A moment bootstrap for the Hubbard model with correlated hopping on the square lattice at n = 1

Spin-½ electrons move on an infinite two-dimensional lattice. The bond vectors, in the lattice basis, are (1,0), (0,1). Each site has four bonds.

  H = Σ_bonds [−t T_ij + κ(X_ij + X_ji)] + Σ_sites U d_i,

with T_ij = Σ_σ (c†_iσ c_jσ + h.c.), n_i = n_i↑ + n_i↓, d_i = n_i↑ n_i↓ and X_ij = Σ_σ (c†_iσ c_jσ + h.c.) n_i,−σ. Here t = 1, κ = 0.6 and U = 4. There is n = 1 electron per site, and e is the ground-state energy per site. Which families of operators raise the lower bound on e most?

Bounds on e are rounded outwards (lower ones down, upper ones up). Gaps and percentages come from the rounded bounds.

For any operators O_a, the matrix ⟨O_a† O_b⟩ is positive semidefinite. The expectation values (moments) of a ground state averaged over the symmetries of H obey this. So the least energy of all symmetric moments that do, and that have the given density, is a lower bound, which a sum of squares certifies. Sites are named by position, so 10 is the site at (1,0). The equation of motion
  [c↑(11), H] = −[c↑(01) + c↑(10) + c↑(12) + c↑(21)] + 0.6 n↓(01) c↑(01) + 0.6 n↓(10) c↑(10) + 4 n↓(11) c↑(11) + 0.6 n↓(12) c↑(12) + 0.6 n↓(21) c↑(21) + 0.6 [c†↓(01) + c†↓(10) + c†↓(12) + c†↓(21)] c↓(11) c↑(11) + 0.3 n(11) [c↑(01) + c↑(10) + c↑(12) + c↑(21)] − 0.6(S(11)·σ [c(01) + c(10) + c(12) + c(21)])↑
suggests which O to try, with S_i the spin at i and σ the Pauli matrices.

Positive density matrices on single bonds, kept throughout, give e ≥ −0.8868. At that optimum the amplitudes g = ⟨c†_i↑ c_j↑⟩ around a site have Σg² = 4 × 0.424² ≈ 0.719, above Pauli's limit ⟨n↑⟩(1 − ⟨n↑⟩) = 0.500 × 0.500 ≈ 0.250. Operators are taken from windows: those of radius 0 to 3, counted in bonds, around the sites 00 01 hold 2, 8, 18 and 32 sites. Taking as O every c_i and c†_i in the largest window gives −0.5998. That optimum has Σg² = 4 × 0.2134² ≈ 0.182. The site is empty, spin up, spin down or doubly occupied with probabilities 0.0892, 0.4108, 0.4108 and 0.0892, for which Cauchy–Schwarz allows 0.4108(√0.0892 + √0.0892)² ≈ 0.147, so no state has these moments. Adding b_iσ = (2n_i,−σ − 1)c_iσ gives −0.4849. With windows of radius 0, 1, 2 and 3 this bound is −0.8868, −0.5342, −0.4962 and −0.4849.

Upper bounds come from trial states. Uncorrelated sites, filled at random so as to minimize just the on-site terms, have energy 0. A Hartree–Fock state in a doubled cell (local spins up to 0.46, hardly any net spin) gives e ≤ −0.1526. Separate strips holding 7/8 of the bonds, in matrix-product states of bond dimension 120, give e ≤ −0.1556. A gap is the distance from a lower bound to −0.1556, relative to the energy 0.1556 gained over the uncorrelated sites.

Each round now tries every remaining family and keeps the best. One-site operators fill the window of radius 2, and the others that of radius 1, which has 9 bonds. Here a pair i, j is a bond; a triple i, j, k is any three connected sites; l is two bonds from i; ñ_i = n_i − 1. Adjoints and all spin components are included. The 4-site ρ is the density matrix of the sites 00 01 10 11. A ground state also has ⟨[H, O]⟩ = 0, which is tried for number-conserving O of low degree whose equation needs no new moments. Trials above a size limit were skipped. Each entry is the rise of the rounded lower bound, in percent of the distance 0.3293 from −0.4849 to the upper bound, and 0 stands for anything under 0.05.
family | new moments at first | round 1 | round 2 | round 3 | round 4 | round 5 | round 6
{n_i, n_i², S_i, c†_i c_j} | 92 | 4.3 | 0 | 0 | 0 | 0 | 0
{c_i c_i, c_i c_j} | 33 | 0 | 0 | 0 | 0 | 0 | 0
ñ_i c_j | 78 | 16.1 | 2.2 | 1.2 | 1.4 | 0.4 | 0.5
S_i c_j | 91 | 56.8 | kept | kept | kept | kept | kept
c†_i c_j c_j | 78 | 7.0 | 1.9 | 0.8 | 1.0 | 0.6 | kept
S_i S_j | 18 | 5.2 | 0 | 0 | 0 | 0 | 0
{c†_i b_j, b†_i b_j} | 135 | 5.0 | 0 | 0 | 0.1 | 0 | 0
S_i b_j | 91 | 28.9 | 13.6 | kept | kept | kept | kept
ñ_i b_j | 78 | 11.5 | 1.0 | 0.8 | 0.8 | 0.2 | 0.4
c†_i c_j c_k | 788 | 8.1 | 2.5 | 1.5 | 1.2 | not tried | not tried
S_i c_l | 167 | 7.0 | 7.8 | 4.9 | 3.1 | kept | kept
4-site ρ | 162 | 46.2 | 8.1 | 5.8 | kept | kept | kept
⟨[H, O]⟩ = 0 | 0 | no equations | no equations | no equations | no equations | no equations | 0.1
Most of what 4-site ρ offered in round 1 is also supplied by S_i c_j.

In the ladder each row adds to those above it. The last columns are some uncertified means at one optimum. Sums and limits use their unrounded values.
added | moments | largest matrix | seconds for this solve alone | lower bound | gap | d_i | T_ij | X_ij | S_i·S_j | Σg² | its Cauchy–Schwarz limit
bonds only | 10 | 4 | <0.1 | −0.8868 | 470% | 0.118 | 1.696 | 0.848 | −0.574 | 0.719 | 0.180
c_i | 28 | 32 | <0.1 | −0.5998 | 285% | 0.089 | 0.854 | 0.313 | −0.531 | 0.182 | 0.147
b_i | 64 | 64 | 0.1 | −0.4849 | 212% | 0.123 | 0.610 | 0.101 | −0.412 | 0.093 | 0.186
S_i c_j | 155 | 82 | 0.2 | −0.2977 | 91% | 0.081 | 0.424 | 0.094 | −0.250 | 0.045 | 0.136
S_i b_j | 279 | 100 | 0.6 | −0.2528 | 62% | 0.093 | 0.426 | 0.094 | −0.180 | 0.045 | 0.151
4-site ρ | 419 | 100 | 1 | −0.2336 | 50% | 0.083 | 0.473 | 0.158 | −0.206 | 0.056 | 0.138
S_i c_l | 662 | 124 | 2 | −0.2234 | 44% | 0.079 | 0.448 | 0.149 | −0.221 | 0.050 | 0.133
c†_i c_j c_j | 791 | 142 | 3 | −0.2215 | 42% | 0.076 | 0.446 | 0.153 | −0.227 | 0.050 | 0.128
ñ_i c_j | 941 | 160 | 5 | −0.2198 | 41% | 0.074 | 0.445 | 0.155 | −0.226 | 0.049 | 0.126
A spin with four neighbours has Σ_j S_i·S_j ≥ −1.5. In the row 'b_i', a site holds a spin with probability 0.753, which allows −1.130, yet the sum is −1.647. The later rows respect this to 0.01.

From the bound −0.2198 after round 6, leaving out c_i costs 0.0693; b_i costs 0.0673; S_i c_j costs 0.0617; S_i b_j costs 0.0266; 4-site ρ costs 0.0119; S_i c_l costs 0.0059; c†_i c_j c_j costs 0.0023; ñ_i c_j costs 0.0017.

The gap 0.0642 of the best bound splits among the terms of H by the difference of their uncertified means:
term | coefficient per site | mean in the bound | in the best trial state | part of the gap
d_i | 4 | 0.0742 | 0.0340 | −0.161
T_ij | −2 | 0.4449 | 0.3616 | 0.167
X_ij | 2.4 | 0.1555 | 0.1798 | 0.058

Result: −0.2198 ≤ e ≤ −0.1556, a gap of 41%. The best mean-field energy found, −0.1526, is too high by 0.0030 to 0.0672.